Ising chain, with J₁, J₃, J₄, K, L and h

An infinite chain has spins σ = ±1. The energy is the sum over i of w = J₁σᵢ₋₁σᵢ + J₃σᵢ₋₃σᵢ + J₄σᵢ₋₄σᵢ + Kσᵢ₋₃σᵢ₋₁σᵢ + Lσᵢ₋₄σᵢ₋₃σᵢ₋₁σᵢ − hσᵢ. Bound the least energy per site, E₀, over all sequences, for (J₁, J₃, J₄, K, L, h) = (6, 4, 1, 4, 4, 5), (1, 1, 2, −2, 1, 2) and (−1, 2, 1, 1, 2, 1).

A sequence is a walk v → v′ on 16 states, the last four symbols, and w(x) is the cost of appending x. For any function u, u(v′) − u(v) telescopes, so E₀ ≥ min [w + u(v′) − u(v)] over all steps. Any cycle's mean cost is an upper bound, and the best u reaches the minimum mean cycle.

For (6, 4, 1, 4, 4, 5), no step is cheaper than appending + to −−+−, so E₀ ≥ −6 − 4 − 1 + 4 − 4 − 5 = −16.

v | w(+) | w(−)
++++ | 14 | −14
+++− | −14 | 14
++−+ | 14 | −14
++−− | −14 | 14
+−++ | −10 | 10
+−+− | −6 | 6
+−−+ | −10 | 10
+−−− | −6 | 6
−+++ | 4 | −4
−++− | −8 | 8
−+−+ | 4 | −4
−+−− | −8 | 8
−−++ | −4 | 4
−−+− | −16 | 16
−−−+ | −4 | 4
−−−− | −16 | 16

Write the state as abde. A linear program finds the best polynomial u of each degree.
Karp's algorithm finds the cycle (+++−+−), which gives E₀ ≤ −22/3. Gaps are relative to the full range of the energy per site, from the minimum to the maximum mean cycle, 70/3.
Degree 1, 4 coefficients: u = e/2 gives E₀ ≥ −15, a gap of 33%.
Degree 2, 10 coefficients: u = (61e + 13be − 27a − 44b − 56ab − 31ad − 92ae − 87bd − 118de)/34 gives E₀ ≥ −138/17, a gap of 3.4%.
Degree 3, 14 coefficients: u = (24e − 31ab − 33ae − 35bd − 35de + 14abe − 18ade)/12 gives E₀ ≥ −22/3. Then no excess Δ = w + u(v′) − u(v) + 22/3 is negative:

v | u | Δ(+) | Δ(−)
++++ | −19/2 | 64/3 | 4/3
+++− | −3/2 | 0 | 55/3
++−+ | 31/6 | 46/3 | 0
++−− | −9/2 | 0 | 23
+−++ | −5/6 | 0 | 47/3
+−+− | 71/6 | 0 | 2
+−−+ | 13/6 | 0 | 11
+−−− | −17/6 | 6 | 10/3
−+++ | 11/6 | 0 | 0
−++− | −5/2 | 7 | 40/3
−+−+ | 21/2 | 0 | 14/3
−+−− | 1/2 | 1 | 12
−−++ | 29/6 | 1/3 | 4
−−+− | −25/6 | 6 | 28
−−−+ | 11/6 | 19/3 | 16/3
−−−− | −77/6 | 6 | 70/3

Δ vanishes along +−+− → −+−+ → +−++ → −+++ → +++− → ++−+ → +−+−, which repeats (+++−+−), so E₀ = (J₄ − J₁ − J₃ − K − L − h)/3 = −22/3. No other cycle ties. A cheapest fault, …(+++−+−) ++++−+− (+++−+−)…, pays 4/3 on ++++ → +++−. Now vary J₄ alone. As E₀ is concave, certificates at the crossings and limits (not shown) prove the whole table.

a ground state | E₀ | range
(+−) | J₄ − 6 | J₄ ≤ −5/2
(+++−+−) | (J₄ − 23)/3 | −5/2 ≤ J₄ ≤ 7/5
(++++−+−) | (−49 − J₄)/7 | 7/5 ≤ J₄ ≤ 21/10
(++++−+−−) | (−25 − 2J₄)/4 | 21/10 ≤ J₄ ≤ 21/2
(++−+−−+−) | −1 − J₄ | J₄ ≥ 21/2

For (1, 1, 2, −2, 1, 2), no step is cheaper than appending + to −−+−, so E₀ ≥ −1 − 1 − 2 − 2 − 1 − 2 = −9.

v | w(+) | w(−)
++++ | 1 | −1
+++− | 1 | −1
++−+ | 1 | −1
++−− | 1 | −1
+−++ | 1 | −1
+−+− | −3 | 3
+−−+ | 1 | −1
+−−− | −3 | 3
−+++ | −5 | 5
−++− | −1 | 1
−+−+ | −5 | 5
−+−− | −1 | 1
−−++ | −1 | 1
−−+− | −9 | 9
−−−+ | −1 | 1
−−−− | −9 | 9

Karp's algorithm finds the cycle (++++−−−−+−), which gives E₀ ≤ −13/5. Gaps are relative to the full range, 58/5.
Degree 1, 4 coefficients: u = 2e gives E₀ ≥ −5, a gap of 21%.
Degree 2, 10 coefficients: u = (2a + 3b + 3d + 4e − ae)/2 gives E₀ ≥ −4, a gap of 12%.
Degree 3, 14 coefficients: u = (15a + 27b + 26d + 25e − 11ab + 4ad − 9ae − 10bd − 15be − 4abd + 15abe + 14ade − 14bde)/20 gives E₀ ≥ −13/5. Then no excess Δ = w + u(v′) − u(v) + 13/5 is negative:

v | u | Δ(+) | Δ(−)
++++ | 63/20 | 18/5 | 0
+++− | 31/20 | 18/5 | 0
++−+ | 31/20 | 32/5 | 0
++−− | −1/20 | 4/5 | 0
+−++ | 87/20 | 0 | 2/5
+−+− | −1/20 | 8/5 | 22/5
+−−+ | −57/20 | 42/5 | 0
+−−− | −33/20 | 2/5 | 0
−+++ | 3/4 | 0 | 42/5
−++− | 63/20 | 0 | 2/5
−+−+ | 39/20 | 0 | 28/5
−+−− | −5/4 | 0 | 16/5
−−++ | 39/20 | 2/5 | 24/5
−−+− | −89/20 | 0 | 74/5
−−−+ | −17/20 | 22/5 | 0
−−−− | −29/4 | 0 | 58/5

Δ vanishes along −−+− → −+−+ → +−++ → −+++ → ++++ → +++− → ++−− → +−−− → −−−− → −−−+ → −−+−, which repeats (++++−−−−+−), so E₀ = (J₁ − J₃ − 3J₄ + 2K − 3L)/5 = −13/5. No other cycle ties. A cheapest fault, …(++++−−−−+−) ++++−−−+− (++++−−−−+−)…, pays 2/5 on +−−− → −−−+. Now vary h ≥ 0 alone.

a ground state | E₀ | range
(++−−−−+−) | (h − 12)/4 | 0 ≤ h ≤ 8/5
(++++−−−−+−) | −13/5 | 8/5 ≤ h ≤ 12/5
(++++−−+−) | (−8 − h)/4 | 12/5 ≤ h ≤ 28/5
(++++−+−) | (−7 − 3h)/7 | 28/5 ≤ h ≤ 7
(+) | 3 − h | h ≥ 7

For (−1, 2, 1, 1, 2, 1), no step is cheaper than appending + to +−++, so E₀ ≥ −1 − 2 + 1 − 1 − 2 − 1 = −6.

v | w(+) | w(−)
++++ | 4 | −4
+++− | 0 | 0
++−+ | 4 | −4
++−− | 0 | 0
+−++ | −6 | 6
+−+− | 2 | −2
+−−+ | −6 | 6
+−−− | 2 | −2
−+++ | −2 | 2
−++− | 2 | −2
−+−+ | −2 | 2
−+−− | 2 | −2
−−++ | −4 | 4
−−+− | −4 | 4
−−−+ | −4 | 4
−−−− | −4 | 4

Karp's algorithm finds the cycle (++++−+−−−−), which gives E₀ ≤ −14/5. Gaps are relative to the full range, 34/5.
Degree 1, 4 coefficients: u = −a gives E₀ ≥ −4, a gap of 18%.
Degree 2, 10 coefficients: u = (2b + 2d − ae)/2 gives E₀ ≥ −3, a gap of 2.9%.
Degree 3, 14 coefficients: u = (a + 8b + 6d + ab + 2ad − 7ae + 2bd − be + 2de − abd + 3abe − 3ade)/10 gives E₀ ≥ −14/5. Then no excess Δ = w + u(v′) − u(v) + 14/5 is negative:

v | u | Δ(+) | Δ(−)
++++ | 13/10 | 34/5 | 0
+++− | 5/2 | 0 | 4/5
++−+ | −3/10 | 6 | 0
++−− | 1/2 | 0 | 8/5
+−++ | −11/10 | 0 | 52/5
+−+− | 9/10 | 18/5 | 0
+−−+ | −23/10 | 0 | 44/5
+−−− | −7/10 | 26/5 | 0
−+++ | 21/10 | 0 | 26/5
−++− | 1/2 | 4 | 4/5
−+−+ | −3/10 | 0 | 6
−+−− | 1/10 | 12/5 | 0
−−++ | 9/10 | 0 | 32/5
−−+− | −23/10 | 4/5 | 46/5
−−−+ | −3/10 | 0 | 24/5
−−−− | −3/2 | 0 | 34/5

Δ vanishes along −−−− → −−−+ → −−++ → −+++ → ++++ → +++− → ++−+ → +−+− → −+−− → +−−− → −−−−, which repeats (++++−+−−−−), so E₀ = (J₁ − J₃ − 3J₄ − 2K − 3L)/5 = −14/5. No other cycle ties. A cheapest fault, …(++++−+−−−−) ++++−−++++−+−−−− (++++−+−−−−)…, pays 4/5 on +++− → ++−−. Now vary L alone.

a ground state | E₀ | range
(+++−−−) | (3L − 8)/3 | L ≤ 1/6
(++++−−−−) | −5/2 | 1/6 ≤ L ≤ 3/2
(++++−+−−−−) | (−8 − 3L)/5 | 3/2 ≤ L ≤ 19/6
(++++−+−−−−+−) | (−1 − 3L)/3 | L ≥ 19/6